Rotating before bounding: six Pauli strings on three qubits

Each site has a spin ½ with Pauli matrices X, Y, Z, and a string is a product of these. Enclose the lowest eigenvalue E₀ of
  (a) H = −Z₂ + Y₁X₂ + Z₁Y₃ + X₂X₃ − 2X₁Z₂X₃ + 2Y₁X₂Z₃
  (b) H = 2Z₂ − 2Y₁X₂ − 3Z₁Y₃ − 3X₂X₃ − 2X₁Z₂X₃ + 3Y₁X₂Z₃
  (c) H = −Z₂ + Y₁X₂ + Z₁Y₃ − X₂X₃ − X₁Z₂X₃ − Y₁X₂Z₃

Bounds, including intermediate ones, are rounded outwards (lower ones down, upper ones up). Percentages come from the rounded numbers as printed.

(a) A sum Σ aP of mutually anticommuting strings squares to Σ a², so it is at least −√(Σ a²). Splitting the terms into such groups,
  Y₁X₂ − Z₂ ≥ −√(1 + 1) = −√2
  X₂X₃ − 2X₁Z₂X₃ + 2Y₁X₂Z₃ ≥ −√(1 + 4 + 4) = −3
  Z₁Y₃ ≥ −1
and E₀ ≥ −4 − √2 ≥ −5.4143.

A unitary U = exp(iθG/2) keeps the spectrum but changes this bound, so G and θ can be chosen to improve it. A string P that anticommutes with G becomes U†PU = cP + i·sPG, where c = cos θ and s = sin θ. G = Y₁Y₂Z₃ with c = 0.96, s = −0.28 sends
  −Z₂ → −0.96Z₂ + 0.28Y₁X₂Z₃, Y₁X₂ → 0.96Y₁X₂ + 0.28Z₂Z₃, −2X₁Z₂X₃ → −1.92X₁Z₂X₃ + 0.56Z₁X₂Y₃, 2Y₁X₂Z₃ → 1.92Y₁X₂Z₃ + 0.56Z₂
and gives H′ = −0.4Z₂ + 2.2Y₁X₂Z₃ + 0.96Y₁X₂ + 0.28Z₂Z₃ + Z₁Y₃ + X₂X₃ − 1.92X₁Z₂X₃ + 0.56Z₁X₂Y₃.

Grouping again,
  0.96Y₁X₂ + 0.28Z₂Z₃ + Z₁Y₃ ≥ −1.415
  −0.4Z₂ + 0.56Z₁X₂Y₃ ≥ −0.689
  X₂X₃ − 1.92X₁Z₂X₃ + 2.2Y₁X₂Z₃ ≥ −3.087
so E₀ ≥ −5.191.

For an upper bound, use the original H and take the state (unnormalized, with Z = 1 on ↑):
  6|↑↑↑⟩ − 5i|↑↑↓⟩ + (3 + i)|↑↓↑⟩ − |↑↓↓⟩ + (1 − 6i)|↓↑↑⟩ + (5 + i)|↓↑↓⟩ − 3i|↓↓↑⟩ + i|↓↓↓⟩ on sites 1, 2 and 3, with ⟨Z₂⟩ = 103/145, ⟨Y₁X₂⟩ = −76/145, ⟨Z₁Y₃⟩ = −24/29, ⟨X₂X₃⟩ = −8/29, ⟨X₁Z₂X₃⟩ = 118/145, ⟨Y₁X₂Z₃⟩ = −72/145
This gives ⟨H⟩ = −103/145 − 76/145 − 24/29 − 8/29 − 2·(118/145) + 2·(−72/145) = −719/145 ≤ −4.9586.

Hence −5.191 ≤ E₀ ≤ −4.9586, a gap of 4.7% of the trial energy's depth below the spectrum's mean (at 0). Numerically (uncertified) E₀ ≈ −4.9909, so the lower bound has 86% of the slack.

(b) Grouping the terms,
  −2Y₁X₂ − 3Z₁Y₃ ≥ −√(4 + 9) = −√13
  −3X₂X₃ − 2X₁Z₂X₃ + 3Y₁X₂Z₃ ≥ −√(9 + 4 + 9) = −√22
  2Z₂ ≥ −2
and E₀ ≥ −2 − √13 − √22 ≥ −10.2960.

G = Z₁Y₂Y₃ with c = 0.6, s = 0.8 sends
  2Z₂ → 1.2Z₂ + 1.6Z₁X₂Y₃, −2X₁Z₂X₃ → −1.2X₁Z₂X₃ − 1.6Y₁X₂Z₃, 3Y₁X₂Z₃ → 1.8Y₁X₂Z₃ − 2.4X₁Z₂X₃
and gives H′ = 1.2Z₂ + 1.6Z₁X₂Y₃ − 2Y₁X₂ − 3Z₁Y₃ − 3X₂X₃ − 3.6X₁Z₂X₃ + 0.2Y₁X₂Z₃.

Grouping again,
  −2Y₁X₂ − 3Z₁Y₃ ≥ −3.606
  1.2Z₂ + 0.2Y₁X₂Z₃ ≥ −1.217
  −3X₂X₃ − 3.6X₁Z₂X₃ + 1.6Z₁X₂Y₃ ≥ −4.952
so E₀ ≥ −9.775.

For an upper bound, use the original H and take the state:
  (1 − i)|↑↑↑⟩ + (3 − 2i)|↑↑↓⟩ + (1 − 5i)|↑↓↑⟩ + 6|↑↓↓⟩ + i|↓↑↑⟩ + (−1 + 3i)|↓↑↓⟩ + (−5 + 2i)|↓↓↑⟩ + (2 + 6i)|↓↓↓⟩ on sites 1, 2 and 3, with ⟨Z₂⟩ = −105/157, ⟨Y₁X₂⟩ = 76/157, ⟨Z₁Y₃⟩ = 128/157, ⟨X₂X₃⟩ = 72/157, ⟨X₁Z₂X₃⟩ = 104/157, ⟨Y₁X₂Z₃⟩ = −84/157
This gives ⟨H⟩ = 2·(−105/157) − 2·(76/157) − 3·(128/157) − 3·(72/157) − 2·(104/157) + 3·(−84/157) = −1422/157 ≤ −9.0573.

Hence −9.775 ≤ E₀ ≤ −9.0573, a gap of 7.9% of the trial energy's depth below the spectrum's mean (at 0). Numerically E₀ ≈ −9.0881, so the lower bound has 96% of the slack.

(c) Grouping the terms,
  Y₁X₂ − Z₂ ≥ −√(1 + 1) = −√2
  −X₂X₃ − X₁Z₂X₃ − Y₁X₂Z₃ ≥ −√(1 + 1 + 1) = −√3
  Z₁Y₃ ≥ −1
and E₀ ≥ −1 − √2 − √3 ≥ −4.1463.

G = Z₁Y₂Y₃ with c = 0.6, s = −0.8 sends
  −Z₂ → −0.6Z₂ + 0.8Z₁X₂Y₃, −X₁Z₂X₃ → −0.6X₁Z₂X₃ + 0.8Y₁X₂Z₃, −Y₁X₂Z₃ → −0.6Y₁X₂Z₃ − 0.8X₁Z₂X₃
and gives H′ = −0.6Z₂ + 0.8Z₁X₂Y₃ + Y₁X₂ + Z₁Y₃ − X₂X₃ − 1.4X₁Z₂X₃ + 0.2Y₁X₂Z₃.
G = Y₁Y₂ with c = 0.96, s = −0.28 sends
  −0.6Z₂ → −0.576Z₂ + 0.168Y₁X₂, Y₁X₂ → 0.96Y₁X₂ + 0.28Z₂, Z₁Y₃ → 0.96Z₁Y₃ − 0.28X₁Y₂Y₃, −X₂X₃ → −0.96X₂X₃ − 0.28Y₁Z₂X₃, 0.2Y₁X₂Z₃ → 0.192Y₁X₂Z₃ + 0.056Z₂Z₃
and gives H″ = −0.296Z₂ + 1.128Y₁X₂ + 0.8Z₁X₂Y₃ + 0.96Z₁Y₃ − 0.28X₁Y₂Y₃ − 0.96X₂X₃ − 0.28Y₁Z₂X₃ − 1.4X₁Z₂X₃ + 0.192Y₁X₂Z₃ + 0.056Z₂Z₃.

Grouping again,
  1.128Y₁X₂ + 0.056Z₂Z₃ + 0.96Z₁Y₃ ≥ −1.483
  −0.296Z₂ + 0.192Y₁X₂Z₃ − 0.28X₁Y₂Y₃ ≥ −0.451
  −0.96X₂X₃ − 1.4X₁Z₂X₃ − 0.28Y₁Z₂X₃ + 0.8Z₁X₂Y₃ ≥ −1.898
so E₀ ≥ −3.832.

For an upper bound, use the original H and take the state:
  (5 + 2i)|↑↑↑⟩ + (2 − 7i)|↑↑↓⟩ − i|↑↓↑⟩ + (1 + 3i)|↑↓↓⟩ − 6i|↓↑↑⟩ + 7|↓↑↓⟩ + |↓↓↑⟩ + (−3 − 2i)|↓↓↓⟩ on sites 1, 2 and 3, with ⟨Z₂⟩ = 71/96, ⟨Y₁X₂⟩ = −1/2, ⟨Z₁Y₃⟩ = −13/16, ⟨X₂X₃⟩ = 37/96, ⟨X₁Z₂X₃⟩ = 37/48, ⟨Y₁X₂Z₃⟩ = 11/24
This gives ⟨H⟩ = −71/96 − 1/2 − 13/16 − 37/96 − 37/48 − 11/24 = −11/3 ≤ −3.6666.

Hence −3.832 ≤ E₀ ≤ −3.6666, a gap of 4.5% of the trial energy's depth below the spectrum's mean (at 0). Numerically E₀ ≈ −3.6853, so the lower bound has 89% of the slack.